Weighted clusters for the spin-1/2 XXZ model on a modulated body-centred cubic lattice, J = (1, −0.5, 0.2), Δ = 2

Spins 1/2 sit on an infinite body-centred cubic lattice with a periodic pattern of couplings. Its 3D cell has two sites (A1, A2), and A1(1,0,0) is A1 shifted by (1,0,0) cells. Each cell's eight bonds form three symmetry classes:
class 1, J₁ = 1: A1–A1(1,0,0), A2–A2(0,1,0) (making chains)
class 2, J₂ = −0.5: A1–A2, A1–A2(0,0,−1), A1–A2(1,1,0), A1–A2(1,1,−1) (making sheets)
class 3, J₃ = 0.2: A1–A1(0,1,0), A2–A2(1,0,0) (making chains)
H = Σ J (SˣᵢSˣⱼ + SʸᵢSʸⱼ + Δ SᶻᵢSᶻⱼ) counts each bond once, with Δ = 2 and ħ = 1. Bound the ground-state energy per site, e.

Bounds are rounded outwards (lower ones down, upper ones up). Gaps and percentages come from the printed numbers.

Let t₁, t₂, t₃ be the means of ⟨SˣSˣ + SʸSʸ⟩ over each class and z₁, z₂, z₃ those of ⟨SᶻSᶻ⟩ over each class. Then e = t₁ − t₂ + 0.2 t₃ + 2z₁ − 2z₂ + 0.4 z₃. One bond splits by its total Sᶻ, with levels −1, 0, 0.5 in class 1; 0, 0.5, −0.25 in class 2; −0.2, 0, 0.1 in class 3. Term by term, e ≥ −1 − 2 × 0.25 − 0.2 = −1.7000.

Any state bounds e from above. These repeat a unit along the given cell vectors, perhaps with commuting or disjoint gates on top, so that interval arithmetic can evaluate them on the infinite lattice.
optimized unit | repeated by | e ≤
four unentangled spins | (1,1,0) (1,−1,0) (0,0,1) | −1.1 + 10⁻⁶
four spins with 16 commuting gates exp(−iθSᶻSᶻ), one a bond, in local axes | (1,1,0) (1,−1,0) (0,0,1) | −1.1373
two 12-site clusters | (2,2,−1) (2,0,1) (0,2,1) | −1.1310
one 16-site cluster joined by four 4-site gates | (2,2,0) (1,−1,1) (1,−1,−1) | −1.1372

For Anderson's cluster bound, spread one cell's total couplings, 2 for t₁, −2 for t₂, 0.4 for t₃, 4 for z₁, −4 for z₂ and 0.8 for z₃, over the matching terms in a cluster, to make an operator W. Averaged over its symmetry copies, ⟨W⟩ = 2e in the ground state, so e ≥ λ/2 for its lowest eigenvalue λ. The weights can be tuned, and other terms added with weights that cancel over equivalent places, since neither changes that average. These are six of 50 clusters tried with tuned weights, each the best trade-off of bound and simplicity in its size range, except V, picked as a weaker contrast:
I, a class-2 bond with four of its 14 neighbours: A1, A2, A1(0,−1,0), A2(1,0,0), A1(−1,−1,0), A2(1,1,0)
II, a square with four of its 22 neighbours: A1, A2, A2(1,0,0), A1(1,0,0), A1(0,−1,0), A2(1,1,0), A1(−1,−1,0), A1(1,−1,0)
III, a class-2 bond with eight of its 14 neighbours: A1, A2, A1(−1,0,0), A2(0,1,0), A1(−1,−1,0), A2(1,1,0), A1(0,−1,0), A2(1,0,0), A1(1,0,0), A2(0,−1,0)
IV, a square with eight of its 20 neighbours: A1, A2, A2(1,0,0), A1(0,−1,0), A1(1,0,0), A2(0,−1,0), A1(−1,−1,0), A2(1,1,0), A1(−1,0,0), A2(0,1,0), A1(1,−1,0), A2(1,−1,0)
V, a class-3 bond with ten of its 14 neighbours: A1, A1(0,1,0), A1(−1,0,0), A1(1,1,0), A2(0,1,0), A2(1,1,0), A2(0,1,−1), A2(1,1,−1), A2, A2(0,0,−1), A2(1,2,0), A2(1,2,−1)
VI, a class-2 bond with ten of its 14 neighbours and two further sites: A1, A2, A1(−1,0,0), A2(0,1,0), A1(−1,−1,0), A2(1,1,0), A1(0,−1,0), A2(1,0,0), A1(0,0,1), A2(0,0,−1), A1(1,0,0), A2(0,−1,0), A1(1,−1,0), A2(1,−1,0)

The table has certified lower bounds on e, with the number of free weights in brackets. The gap is from a row's best bound to the best trial state's energy, relative to that energy's magnitude, 1.1373.
cluster | sites | bonds by class | equal weights | tuned weights | added pair terms | added four-site terms | gap | seconds
I | 6 | 2+4+2 | −1.3030 | −1.2362 (4) | none free | −1.2362 (5) | 8.7% | 0.4
II | 8 | 4+5+3 | −1.2013 | −1.1631 (18) | −1.1444 (34) | not run | 0.62% | 1
III | 10 | 6+7+4 | −1.1757 | −1.1452 (14) | −1.1430 (28) | not run | 0.50% | 2
IV | 12 | 8+8+6 | −1.1615 | −1.1433 (8) | −1.1427 (16) | not run | 0.47% | 3
V | 12 | 6+12+3 | −1.2268 | −1.2179 (8) | −1.2166 (18) | not run | 7.0% | 2
VI | 14 | 8+12+6 | −1.1673 | −1.1432 (24) | −1.1421 (60) | not run | 0.42% | 54
On VI, tuned weights close 80% of the gap from −1.1673 and added pair terms 3.7%. The 10 sites of III beat the 12 of V by 0.0736.

Number the sites of IV from 1 to 12. Each row's terms share its weight evenly.
for | terms | equal weight | mean in a ground state of that W | tuned weight
t₁ | 1–5, 2–6, 3–8, 4–7 | 1 | −0.116 | 1.08
t₁ | 1–9, 2–10, 3–12, 4–11 | 1 | −0.116 | 0.92
t₂ | 1–2, 3–4 | −0.5 | 0.008 | −2.1
t₂ | 1–8, 2–7, 3–5, 4–6 | −1 | 0.009 | 0.06
t₂ | 9–10, 11–12 | −0.5 | 0.006 | 0.04
t₃ | 1–4, 2–3 | 2/15 | −0.022 | 0.29
t₃ | 5–11, 6–12, 7–9, 8–10 | 4/15 | −0.041 | 0.11
z₁ | 1–5, 2–6, 3–8, 4–7 | 2 | −0.241 | 1.52
z₁ | 1–9, 2–10, 3–12, 4–11 | 2 | −0.241 | 2.48
z₂ | 1–2, 3–4 | −1 | 0.222 | −3.56
z₂ | 1–8, 2–7, 3–5, 4–6 | −2 | 0.228 | −0.62
z₂ | 9–10, 11–12 | −1 | 0.234 | 0.18
z₃ | 1–4, 2–3 | 4/15 | −0.222 | 2.8
z₃ | 5–11, 6–12, 7–9, 8–10 | 8/15 | −0.235 | −2
Equal weights let z₂ be 0.222 on 1–2 but 0.234 on the equivalent 9–10. Tuning gives these two terms the weights −1.8 and 0.090, and both means become 0.235 in a mixture of the tuned W's lowest states. For total Sᶻ = 0, 1, 2, 3, 4, W's lowest levels are −2.2865, −2.2822, −2.2731, −2.2143, −2.0920, and no other sector goes below the least of them. With these rounded weights, interval Cholesky factorization proves W ≥ −2.2866, so e ≥ −1.1433.

That optimum still tells apart operators that the lattice makes equivalent. Added terms equalize the set below, the best of up to four tried, using two of the eight further free weights.
added terms | mean beforehand | weight
Sᶻ₁Sᶻ₃, Sᶻ₂Sᶻ₄ | −0.234 | 1.84
Sᶻ₁Sᶻ₁₀, Sᶻ₄Sᶻ₁₂, Sᶻ₂Sᶻ₉, Sᶻ₃Sᶻ₁₁ | −0.235 | −1.59
Sᶻ₅Sᶻ₈, Sᶻ₆Sᶻ₇ | −0.237 | −0.25
The 14 earlier weights are now 1.13, 0.87, −2.08, 0.04, 0.04, 0.35, 0.05, 1.14, 2.86, −3.64, −0.44, 0.08, 1.82, −1.02. With this rounding, W ≥ −2.2858, so e ≥ −1.1429, a gain of 0.0004. The table's −1.1427 comes from a separate certificate, with all 16 free weights tuned to seven decimals.

The best lower bound is the table's entry for VI with added pair terms, whose certificate isn't printed. So −1.1421 ≤ e ≤ −1.1373, which is 0.0373 to 0.0421 below the unentangled state's −1.1. Quantum Monte Carlo on 1200 sites at temperature 1/40 gives an uncertified −1.1384 ± 0.0002.
uncertified mean | optimum of cluster VI | best trial state | difference × coefficient in e
t₁ | −0.0798 | −0.0714 | 0.0084
t₂ | 0.0050 | 0.0000 | 0.0050
t₃ | −0.0290 | −0.0114 | 0.0035
z₁ | −0.2424 | −0.2445 | −0.0042
z₂ | 0.2360 | 0.2394 | −0.0068
z₃ | −0.2368 | −0.2396 | −0.0011
The last column adds up to 0.0048, which is cluster VI's gap.

Retuning cluster IV, without added terms, at other values of Δ gives these bounds, beside some of its uncertified means:
Δ | e ≥ | z₁ | z₂ | z₃
0.5 | −0.6361 | −0.07 | −0.02 | −0.02
1 | −0.6971 | −0.14 | 0.07 | −0.08
1.5 | −0.8894 | −0.23 | 0.21 | −0.21
2.5 | −1.4083 | −0.25 | 0.24 | −0.24
3 | −1.6773 | −0.25 | 0.24 | −0.24
4 | −2.2201 | −0.25 | 0.25 | −0.25
Used as a trial state at another Δ, the original ground state has energy e + (z₁ − z₂ + 0.2 z₃)(Δ − 2), which can't be below that row's bound. Since e ≤ −1.1373, Δ = 3 gives z₁ − z₂ + 0.2 z₃ ≥ (−1.6773 + 1.1373)/1 ≥ −0.540 and Δ = 1.5 gives z₁ − z₂ + 0.2 z₃ ≤ (−0.8894 + 1.1373)/(−0.5) ≤ −0.495.